Free energy of the Blume–Emery–Griffiths model on the hyperoctagon lattice

The infinite hyperoctagon lattice has sites A, B, C and D in each cell (x,y,z). The bonds are A–B, A–C(1,0,0), A–D(0,0,−1), B–C, B–D, C–D(0,1,0) and their translates, where a bare letter means cell 0. Each site has a spin σ = +1, 0 or −1. The Boltzmann weight has a factor (1/2)^(σᵢσⱼ) · (4/3)^(σᵢ²σⱼ²) for each bond and (1/2)^(σᵢ²) for each site. Z sums these weights on a box of N sites with free boundaries. Bound p = lim (ln Z)/N, which is −βf per site.

Bounds are rounded outwards (lower ones down, upper ones up), and the gaps between them come from the printed numbers.

Label sublattices by x + y + z mod 2, and give the states +, 0, − independent probabilities (25/31, 5/31, 1/31) on A₀, B₁, C₀ and D₀; (1/31, 5/31, 25/31) on A₁, B₀, C₁ and D₁. By Gibbs–Bogoliubov, p is at least any state's entropy plus its mean log weight, here 0.5785 − 0.8991 ln(1/2) + 1.0552 ln(4/3) + (26/31) ln(1/2), so p ≥ 0.9239.

Order the sites by z, then y, then x, then letter, and write the weight as a product of one factor W per site, which depends on that site and on a few earlier ones, its shield. Summing over the last site turns its W into a number R(shield), and so on backwards, so each site multiplies Z by between min R and max R. Moving a positive factor from some sites in one W to their translates in another leaves p unchanged, and can make R more even. Each site is numbered 0, and its shield 1, 2, … is the first k of its list, but always includes those before the semicolon, with which it interacts.
A: D(0,0,−1); C(0,−1,0), A(−1,0,0), C(1,−1,0), D(1,0,−1), D(1,1,−1), D(0,1,−1), D(−1,0,0)
B: A; C(0,−1,0), A(−1,0,0), D(0,1,−1), D(−1,0,0), D(−1,1,−1), C(1,−1,0), D(−1,−1,0)
C: B, A(−1,0,0); D(0,1,−1), D(−1,1,−1), C(−1,0,0), D(0,2,−1), D(−1,0,0), D(1,1,−1)
D: B, C(0,−1,0); D(−1,0,0), D(−1,−1,0), C(1,−1,0), D(0,−1,0), C, A
Shield states are listed up to reversing all spins.

With nothing moved, only the sites that interact with site 0 matter.
A: W = (1/2)^(σ₀² + σ₀σ₁) · (4/3)^(σ₀²σ₁²), so R(+) = 1/3 + 1 + 4/3 = 8/3, R(0) = 2×1/2 + 1 = 2.
B: W = (1/2)^(σ₀² + σ₀σ₁) · (4/3)^(σ₀²σ₁²), so R(+) = 1/3 + 1 + 4/3 = 8/3, R(0) = 2×1/2 + 1 = 2.
C: W = (1/2)^(σ₀² + σ₀σ₁ + σ₀σ₂) · (4/3)^(σ₀²σ₁² + σ₀²σ₂²), so R(++) = 2/9 + 1 + 32/9 = 43/9, R(+0) = R(0+) = 1/3 + 1 + 4/3 = 8/3, R(+−) = 2×8/9 + 1 = 25/9, R(00) = 2×1/2 + 1 = 2.
D: W = (1/2)^(σ₀² + σ₀σ₁ + σ₀σ₂) · (4/3)^(σ₀²σ₁² + σ₀²σ₂²), so R(++) = 2/9 + 1 + 32/9 = 43/9, R(+0) = R(0+) = 1/3 + 1 + 4/3 = 8/3, R(+−) = 2×8/9 + 1 = 25/9, R(00) = 2×1/2 + 1 = 2.
Hence 2 × 2 × 2 × 2 ≤ e^(4p) ≤ 8/3 × 8/3 × 43/9 × 43/9, and 0.693 ≤ p ≤ 1.273.

At k = 1, move factors from 1 of A to 0 of D; 1 of B to 0 of A; 1 of C to 0 of B and 1 of D to 0 of B.
A: W = (1/2)^(σ₀² + σ₀σ₁) · (4/3)^(σ₀²σ₁² − σ₁²) · (3/2)^(σ₀²), so R(+) = 3/8 + 3/4 + 3/2 = 21/8, R(0) = 2×3/4 + 1 = 5/2.
B: W = (1/2)^(σ₀² + σ₀σ₁) · (4/3)^(σ₀²σ₁²) · (2/3)^(−2σ₀² + σ₁²), so R(+) = 1/2 + 2/3 + 2 = 19/6, R(0) = 2×9/8 + 1 = 13/4.
C: W = (1/2)^(σ₀² + σ₀σ₁ + σ₀σ₂) · (4/3)^(σ₀²σ₁² + σ₀²σ₂²) · (2/3)^(σ₁²), so R(++) = 4/27 + 2/3 + 64/27 = 86/27, R(+0) = 2/9 + 2/3 + 8/9 = 16/9, R(+−) = 2×16/27 + 2/3 = 50/27, R(0+) = 1/3 + 1 + 4/3 = 8/3, R(00) = 2×1/2 + 1 = 2.
D: W = (1/2)^(σ₀² + σ₀σ₁ + σ₀σ₂) · (4/3)^(σ₀² + σ₀²σ₁² + σ₀²σ₂²) · (2/3)^(σ₁²), so R(++) = 16/81 + 2/3 + 256/81 = 326/81, R(+0) = 8/27 + 2/3 + 32/27 = 58/27, R(+−) = 2×64/81 + 2/3 = 182/81, R(0+) = 4/9 + 1 + 16/9 = 29/9, R(00) = 2×2/3 + 1 = 7/3.
Hence 5/2 × 19/6 × 16/9 × 58/27 ≤ e^(4p) ≤ 21/8 × 13/4 × 86/27 × 326/81, and 0.852 ≤ p ≤ 1.174.

At k = 2, move factors from 1 of A to 0 of D; 1 of B to 0 of A; 2 of C to 0 of A; 1 of D to 0 of B; 2 of D to 0 of C; 1,2 of B to 0,2 of A and 1,2 of D to 0,2 of B.
A: W = (1/2)^(σ₀² + σ₀σ₁) · (4/3)^(σ₀²σ₁² − σ₁²) · (7/5)^(2σ₀²) · (7/8)^(σ₀σ₂), so R(++) = 343/800 + 3/4 + 56/25 = 547/160, R(+0) = 49/100 + 3/4 + 49/25 = 16/5, R(+−) = 14/25 + 3/4 + 343/200 = 121/40, R(0+) = 343/400 + 1 + 28/25 = 1191/400, R(00) = 2×49/50 + 1 = 74/25.
B: W = (1/2)^(σ₀² + σ₀σ₁) · (4/3)^(σ₀²σ₁² + σ₀σ₂) · (5/7)^(−σ₀² + σ₁²) · (8/7)^(σ₁σ₂), so R(++) = 32/63 + 40/49 + 8/7 = 1088/441, R(+0) = 1/3 + 5/7 + 4/3 = 50/21, R(+−) = 7/32 + 5/8 + 14/9 = 691/288, R(0+) = 14/15 + 1 + 21/40 = 59/24, R(00) = 2×7/10 + 1 = 12/5.
C: W = (1/2)^(σ₀² + σ₀σ₁ + σ₀σ₂) · (4/3)^(σ₀²σ₁² + σ₀²σ₂²) · (5/7)^(−σ₀² + σ₂²), so R(++) = 2/9 + 5/7 + 32/9 = 283/63, R(+0) = 7/15 + 1 + 28/15 = 10/3, R(+−) = 2×8/9 + 5/7 = 157/63, R(0+) = 1/3 + 5/7 + 4/3 = 50/21, R(00) = 2×7/10 + 1 = 12/5.
D: W = (1/2)^(σ₀² + σ₀σ₁ + σ₀σ₂) · (4/3)^(σ₀² + σ₀²σ₁² + σ₀²σ₂² − σ₁σ₂) · (5/7)^(σ₁² + σ₂²), so R(++) = 0.113 + 0.383 + 1.814 = 2.310, R(+0) = R(0+) = 0.3175 + 0.7143 + 1.2698 ≈ 2.302, R(+−) = 2×0.8062 + 0.6803 ≈ 2.293, R(00) = 2×0.6667 + 1 ≈ 2.333.
Hence, rounding outwards, 74/25 × 50/21 × 50/21 × 2.292 ≤ e^(4p) ≤ 547/160 × 1088/441 × 283/63 × 2.334, and 0.912 ≤ p ≤ 1.121.

Next, arbitrary moved factors are optimized for each side separately, the lower one by a local search. The upper bound is then the Markov entropy decomposition, which replaces the entropy per site by that of a site given its shield. Gaps are relative to Δ = p − 0.8283, the gain over uniformly random states, which is 0.174 at the midpoint of the best bounds.
k | shield states | p ≥ | p ≤ | gap/Δ | time
1 | 14 | 0.889 | 1.104 | 124% | 0.1 s
2 | 20 | 0.931 | 1.064 | 76% | 0.1 s
3 | 56 | 0.984 | 1.028 | 25% | 0.1 s
4 | 164 | 0.985 | 1.022 | 21% | 0.2 s
5 | 488 | 0.992 | 1.015 | 13% | 0.3 s
6 | 1,460 | 0.993 | 1.012 | 11% | 0.9 s
7 | 4,376 | 0.995 | 1.010 | 8.6% | 4 s
8 | 13,124 | 0.996 | 1.009 | 7.5% | 20 s

The table's lower bounds first beat the product state's at k = 2. The Bethe approximation, 1.0005, is not excluded by the bounds. At k = 5, the upper bound is 1.273 with nothing moved, 1.104 with one-site factors, 1.016 with pairs and 1.015 with triples, as with all factors.

The local distribution that attains the k = 8 upper bound has, uncertified, ⟨σᵢσⱼ⟩ = −0.410, ⟨σᵢ²σⱼ²⟩ = 0.613 and ⟨σᵢ²⟩ = 0.770, against −0.599, 0.703 and 0.839 in the product state. With the weight (1/2)^(σᵢ²) changed to w^(σᵢ²), w = 3/8 gives p ≤ 0.799 and w = 2/3 gives p ≤ 1.240. As p is convex in ln w, with slope ⟨σᵢ²⟩, chords to p ≥ 0.996 prove 0.68 ≤ ⟨σᵢ²⟩ ≤ 0.85, averaged over sites.